How small can Cm¹¹⁺ be?

The curium ion Cm¹¹⁺ has 85 electrons and a fixed nucleus, with H = Σᵢ(−½∇ᵢ² − 96/rᵢ) + W (continuum, nonrelativistic, atomic units), where W sums 1/rᵢⱼ over 3570 pairs. What do bounds on energies prove about ⟨Σrᵢ⟩, ⟨Σrᵢ²⟩ and ⟨Σ1/rᵢ²⟩ in an exact ground state, of energy E?

Bounds are rounded outwards (lower ones down, upper ones up), as are the two percentages that pin ⟨Σ1/rᵢ²⟩. The gap and percentages come from the printed numbers.

The Hartree–Fock determinant [Xe] 4f¹⁴ 5d¹⁰ 5f⁵ 6s² ⁶H° gives E ≤ −28362. So for an observable A and any number t, a lower bound L on H + tA gives, in the ground state, t⟨A⟩ ≥ L − E ≥ L + 28362. Smearing the 85 electrons to Gaussians of width s lowers their repulsion, and their difference from a screening charge (charges q shaped like exp(−r²/a²)) has a positive Coulomb energy. Dropping that square gives Onsager's inequality W ≥ Σᵢu(rᵢ) − D, with u(r) = maxₛ[Σq erf(r/√(a² + s²))/r − 1/(√(2π)s)] and D = ΣΣqq′/√(π(a² + a′²)). That leaves independent electrons, whose lowest levels we add up. At t = 0, (q, a) = (3.4, 0.021), (14.1, 0.076), (35.1, 0.23), (31.8, 0.65) gives D ≤ 10382.74 (the unrounded sum of self-energies near 220, 1044, 2137, 621 and cross terms near 686, 583, 188, 2305, 773, 1827). At a few radii, with one term for each Gaussian and the smeared electron's self-energy last, adding the terms as rounded:

r | best s | u(r) | screened charge 96 − ru
0.01 | 0.011 | 153 + 206 + 172 + 55 − 36 = 550 | 90.5
0.03 | 0.016 | 101 + 195 + 171 + 55 − 25 = 497 | 81.1
0.1 | 0.035 | 34.0 + 128.2 + 160.3 + 54.7 − 11.4 = 365.8 | 59.4
0.3 | 0.082 | 11.3 + 47.0 + 107.4 + 51.2 − 4.9 = 212.0 | 32.4
1 | 0.30 | 3.40 + 14.10 + 35.09 + 30.27 − 1.33 = 81.53 | 14.5
3 | 1.2 | 1.13 + 4.70 + 11.69 + 10.58 − 0.33 = 27.77 | 12.7

Lower bounds on the filled levels of −½∇² − 96/r + u are 1s² −4073.49, 2s² −724.06, 2p⁶ −703.89, 3s² −192.25, 3p⁶ −181.81, 3d¹⁰ −161.72, 4s² −55.53, 4p⁶ −50.53, 4d¹⁰ −41.01, 4f¹⁴ −27.74, 5s² −17.65, 5p⁶ −15.59, 5d¹⁰ −11.87, 6s² −7.49, 5f⁵ −7.34, so E ≥ −18422.92 − 10382.74 ≥ −28806. That gap, 444 or 1.6% of the upper bound's size, gets divided by t, so t can't be small, while a large t distorts the atom.

The virial theorem puts the kinetic energy at T ≤ 28806. Hardy's inequality gives ⟨Σ1/rᵢ²⟩ ≤ 8T ≤ 230448. Filling oscillator shells, 2 × 1.5 + 6 × 2.5 + 12 × 3.5 + 20 × 4.5 + 30 × 5.5 + 15 × 6.5 = 412.5, gives ⟨Σrᵢ²⟩ ≥ 412.5²/2T ≥ 2.9. Filling hydrogenic ones gives ⟨Σ1/rᵢ⟩ ≤ 2√((2/2 + 8/8 + 18/18 + 32/32 + 25/50)T) ≤ 721, so ⟨Σrᵢ⟩ ≥ 85²/721 ≥ 10.0. Adding tA to the one-electron potential, and refitting the screening, gives, around the best t:

A | t | L | ⟨A⟩
Σ1/rᵢ² | −0.015 | −29597 | ≤ 82334
Σ1/rᵢ² | −0.03 | −30509 | ≤ 71567
Σ1/rᵢ² | −0.07 | −33945 | ≤ 79758
Σ1/rᵢ² | 0.03 | −27488 | ≥ 29133
Σ1/rᵢ² | 0.07 | −26097 | ≥ 32357
Σ1/rᵢ² | 0.15 | −24041 | ≥ 28806
Σrᵢ | 70 | −26793 | ≥ 22.4
Σrᵢ | 150 | −24792 | ≥ 23.8
Σrᵢ | 300 | −21427 | ≥ 23.1
Σrᵢ² | 70 | −27796 | ≥ 8.0
Σrᵢ² | 150 | −26942 | ≥ 9.4
Σrᵢ² | 300 | −25650 | ≥ 9.0

With the term 150r², (q, a) = (2.3, 0.017), (9, 0.056), (24.7, 0.15), (49.1, 0.37) gives D ≤ 12417.68 and, per electron, the lower bounds 1s² −4030.90, 2s² −683.98, 2p⁶ −663.50, 3s² −154.91, 3p⁶ −144.32, 3d¹⁰ −123.80, 4s² −15.42, 4p⁶ −10.49, 4d¹⁰ −1.25, 4f¹⁴ 11.01, 5s² 43.73, 5p⁶ 46.18, 5d¹⁰ 50.42, 5f⁷ 54.84, so H + tA ≥ −14524.02 − 12417.68 ≥ −26942. Hence ⟨Σrᵢ²⟩ ≥ (−26942 + 28362)/150 ≥ 9.4. Compared with t = 0, this filling has 2 more in 5f, with 2 fewer in 6s.

With the term 150r, (q, a) = (2.4, 0.018), (9.8, 0.057), (27.2, 0.16), (45.4, 0.37) gives D ≤ 12668.87 and, per electron, the lower bounds 1s² −4020.00, 2s² −667.65, 2p⁶ −647.92, 3s² −130.81, 3p⁶ −120.90, 3d¹⁰ −102.05, 4s² 17.01, 4p⁶ 21.72, 4d¹⁰ 30.43, 4f¹⁴ 41.76, 5s² 77.60, 5p⁶ 79.94, 5d¹⁰ 84.02, 5f⁷ 88.45, so H + tA ≥ −12122.87 − 12668.87 ≥ −24792. Hence ⟨Σrᵢ⟩ ≥ (−24792 + 28362)/150 ≥ 23.8.

The term −0.03/r² lowers the effective l of s states to √(¼ − 0.06) − ½ = −0.064. Then (q, a) = (3.3, 0.019), (13.5, 0.073), (34.6, 0.22), (33.1, 0.64) gives D ≤ 10487.00 and, per electron, the lower bounds 1s² −4710.96, 2s² −791.11, 2p⁶ −721.35, 3s² −207.22, 3p⁶ −185.24, 3d¹⁰ −162.98, 4s² −59.71, 4p⁶ −51.50, 4d¹⁰ −41.36, 4f¹⁴ −27.77, 5s² −18.73, 5p⁶ −15.76, 5d¹⁰ −11.87, 6s² −7.73, 5f⁵ −7.26, so H + tA ≥ −20021.20 − 10487.00 ≥ −30509. Hence ⟨Σ1/rᵢ²⟩ ≤ (−30509 + 28362)/(−0.03) ≤ 71567.

For comparison, per electron in the determinant's (not canonical) orbitals:

subshell | ⟨1/r²⟩ | ⟨r⟩ | ⟨r²⟩
1s | 18254 | 0.0157 | 0.000331
2s | 2078 | 0.0657 | 0.00506
2p | 695 | 0.0554 | 0.00371
3s | 491 | 0.163 | 0.0303
3p | 165 | 0.154 | 0.0275
3d | 96.8 | 0.134 | 0.0208
4s | 136 | 0.345 | 0.134
4p | 45.5 | 0.343 | 0.133
4d | 25.8 | 0.338 | 0.131
4f | 16.1 | 0.322 | 0.120
5s | 36.6 | 0.700 | 0.545
5p | 11.9 | 0.727 | 0.591
5d | 6.13 | 0.790 | 0.703
5f | 2.89 | 0.961 | 1.06
6s | 9.25 | 1.40 | 2.17
sum over all 85 | 49041 | 35.0 | 25.8

So ⟨Σ1/rᵢ²⟩, of which 1s supplies 74%, is pinned between 65% and 146% of the determinant's value. The bound on ⟨Σrᵢ⟩ reaches 68% (from T alone, 29%), and that on ⟨Σrᵢ²⟩, of which 5d supplies 27%, reaches 36% (from T alone, 11%). Neither gets an upper bound, since for t < 0 the energy is unbounded below.